Electrons at fillings 1/5, 2/5 and 2/3 of a Landau level that is 75% n = 1 and 25% n = 0, with softened Coulomb repulsion

Spin-polarized electrons on the infinite plane are confined to a Landau level that is 75% n = 1 and 25% n = 0, with ν particles per flux quantum. Lengths are in magnetic lengths ℓ, and energies in e²/ℓ. The Coulomb law is softened over a length 0.5. The pair potential is v(r) = 1/√(r² + 0.25), with transform v̂(k) = 2π exp(−0.5k)/k. The level's form factor is F = 1 − (3/8)x, with x = k². We bound ε, the least interaction energy per particle less the uniform mean field, in this projected model.

Bounds are rounded outwards: lower ones and their terms down, and upper ones (the trial states' energies) up. Gaps and percentages come from the printed numbers.

The guiding centres Rⱼ have a structure factor s = ⟨|Σⱼ exp(ik·Rⱼ)|²⟩/N ≥ 0, averaged over angles and without the mean density's peak. Write x = k² and [f] = ∫s f exp(−x/2) dx. A particle has on average aₘ = 2ν − 2(−1)ᵐ + [Lₘ] ≥ 0 partners of relative angular momentum m, with Laguerre's Lₘ(x). The statistics make aₘ = 0 for even m. Pairs of holes can't be negative in number either, so aₘ ≥ 8 − 4/ν for odd m. With U = (1 − (3/8)x)² v̂/(4π), ε = ε₀ + [U]/2, where ε₀ = −½∫U exp(−x/2) dx = −0.31146, rounded down. Since s ≥ 0, any W ≤ U has [W] ≤ [U]. A certificate is a W whose moment the constraints bound from below. Interval arithmetic proves each inequality for all x > 0.

Those are the pair constraints. For three-fermion operators O, ⟨O†O + OO†⟩ ≥ 0 gives matrix conditions on the same unknowns. T2 is for a pair with odd m and a hole with angular momentum j about it, up to some m + j. Its diagonal is aₘ/4 + [ψ] ≥ 1, where ψ = 2(i!/(i + l)!) xˡ Lᵢ⁽ˡ⁾(x)² exp(−x/2), i = min(m, j) and l = |m − j|. T1 is for three particles, up to some total angular momentum, and starts with 3a₁ + a₃ ≥ 16 − 16/(3ν).

ν = 1/5.
W = 0.1545L₀ + 0.0865L₁ + 0.057L₂ + 0.0245L₃ + 0.0087L₄ + 0.0025L₅ = 0.3337 − 0.3213x + 0.2077x²/2 − 0.0843x³/6 + 0.0212x⁴/24 − 0.0025x⁵/120 ≤ U

x | 0.5 | 1 | 1.5 | 2 | 4 | 5.7 | 10 | 13.8
U | 0.3278 | 0.1185 | 0.0424 | 0.0109 | 0.0230 | 0.0821 | 0.2460 | 0.3662
W | 0.1973 | 0.1031 | 0.0423 | 0.0076 | 0.0157 | 0.0815 | 0.2057 | 0.3619

So [W] = 0.2134 − 0.6674ν + 0.0865a₁ + 0.0245a₃ + 0.0025a₅, and ε ≥ −0.31146 + 0.03996 = −0.27150.

ν = 2/5.
W = 0.048L₀ + 0.02121L₁ + 0.02042L₂ + 0.00623L₃ = 0.09586 − 0.08074x + 0.03911x²/2 − 0.00623x³/6 ≤ U

x | 0.5 | 1 | 2 | 2.8 | 4 | 7.2 | 10 | 15
U | 0.3278 | 0.1185 | 0.0109 | 0.0003 | 0.0230 | 0.1408 | 0.2460 | 0.3982
W | 0.0602 | 0.0336 | 0.0043 | 0.0003 | 0.0193 | 0.1407 | 0.2056 | −0.2197

So [W] ≥ 0.02188 + 0.00252a₁ + 0.00623(3a₁ + a₃ − 8/3), and ε ≥ −0.31146 + 0.01094 = −0.30052.

ν = 2/3. Use T2 for m = 1 and j = 2, with ψ = x(2 − x)² exp(−x/2). The optimum with pair constraints alone violates it, with a₁/4 + [ψ] = 0.926.
W = 0.05665L₀ + 0.030615L₁ + 0.01575L₂ + 0.00214L₃ + 0.01626ψ = 0.105155 − 0.068535x + 0.02217x²/2 − 0.00214x³/6 + 0.01626ψ ≤ U

x | 0.5 | 1 | 2.4 | 4 | 6.1 | 13.2
U | 0.3278 | 0.1185 | 0.0015 | 0.0230 | 0.0976 | 0.3491
W | 0.0879 | 0.0572 | 0.0015 | 0.0208 | 0.0976 | 0.3482

So [W] ≥ 0.01272 + 0.02025(a₁ − 2) + 0.00004(a₃ − 2) + 0.01626(a₁/4 + [ψ] − 1) + 0.0021(3a₁ + a₃ − 8), and ε ≥ −0.31146 + 0.00636 = −0.30510.

Upper bounds come from Hartree–Fock states. Uniform occupation gives νε₀, and each density wave adds its direct energy less its exchange.

State | ν = 1/5 | ν = 2/5 | ν = 2/3
uniform occupation | −0.0622 | −0.1245 | −0.2076
stripes | −0.2182 (period 5.3) | −0.2570 (period 4.6) | −0.2797 (period 4.7)
triangular Wigner crystal | −0.2528 | −0.2699 | −0.2897 (of holes)
triangular crystal of 2-particle bubbles | −0.1937 | −0.2630 | −0.2809 (of holes)
triangular crystal of 3-particle bubbles | – | −0.2423 | −0.2644 (of holes)

Optimized lower bounds follow, first from the pair constraints up to a given m, and last with one group of them left out.

Constraints | ν = 1/5 | ν = 2/5 | ν = 2/3 | Time
s ≥ 0 alone | −0.3115 | −0.3115 | −0.3115 | –
m ≤ 1 | −0.3111 | −0.3115 | −0.3115 | 0.03 s
m ≤ 3 | −0.2801 | −0.3048 | −0.3063 | 0.04 s
m ≤ 5 | −0.2714 | −0.3028 | −0.3063 | 0.05 s
m ≤ 7 | −0.2700 | −0.3028 | −0.3063 | 0.06 s
m ≤ 11 | −0.2700 | −0.3018 | −0.3057 | 0.09 s
m ≤ 15 | −0.2698 | −0.3017 | −0.3055 | 0.1 s
m ≤ 19 | −0.2696 | −0.3017 | −0.3055 | 0.1 s
pairs and T1 to 15 | −0.2696 | −0.2990 | −0.3055 | 0.2 s
pairs and T2 to 4 | −0.2696 | −0.3017 | −0.3047 | 0.1 s
pairs and T2 to 10 | −0.2692 | −0.2941 | −0.3015 | 0.5 s
pairs and T1 to 15 and T2 to 16 | −0.2678 | −0.2928 | −0.3005 | 1.2 s
m ≤ 19 without the statistics' zeros | −0.2698 | −0.3047 | −0.3061 | –
m ≤ 19 without aₘ ≥ 0 | −0.2988 | −0.3020 | −0.3055 | –
m ≤ 19 without hole pairs | – | – | −0.3062 | –

With gaps relative to the best trial state's gain over uniform occupation:
At ν = 1/5, −0.2678 ≤ ε ≤ −0.2528 (7.9%); T1 and T2 close 11% of the gap that pairs leave.
At ν = 2/5, −0.2928 ≤ ε ≤ −0.2699 (16%); T1 and T2 close 28% of the gap that pairs leave.
At ν = 2/3, −0.3005 ≤ ε ≤ −0.2897 (13%); T1 and T2 close 32% of the gap that pairs leave.

The first amplitudes at the relaxations' optima are uncertified, and 0 means under 0.0005.

m | 1 | 3 | 5 | 7
pseudopotential Vₘ | 0.419 | 0.293 | 0.226 | 0.190
ν = 1/5: aₘ with pair constraints | 0 | 0 | 0 | 0.83
with T1 and T2 | 0 | 0 | 0.33 | 1.15
in the best trial state | 0.01 | 0.17 | 0.71 | 1.38
ν = 2/5: aₘ with pair constraints | 0.10 | 1.66 | 4.56 | 0.50
with T1 and T2 | 0.20 | 2.34 | 2.28 | 1.24
in the best trial state | 0.59 | 2.01 | 2.12 | 1.28
ν = 2/3: aₘ with pair constraints | 2.00 | 2.19 | 4.47 | 2.45
with T1 and T2 | 2.00 | 2.74 | 3.16 | 2.62
in the best trial state | 2.14 | 2.70 | 3.04 | 2.76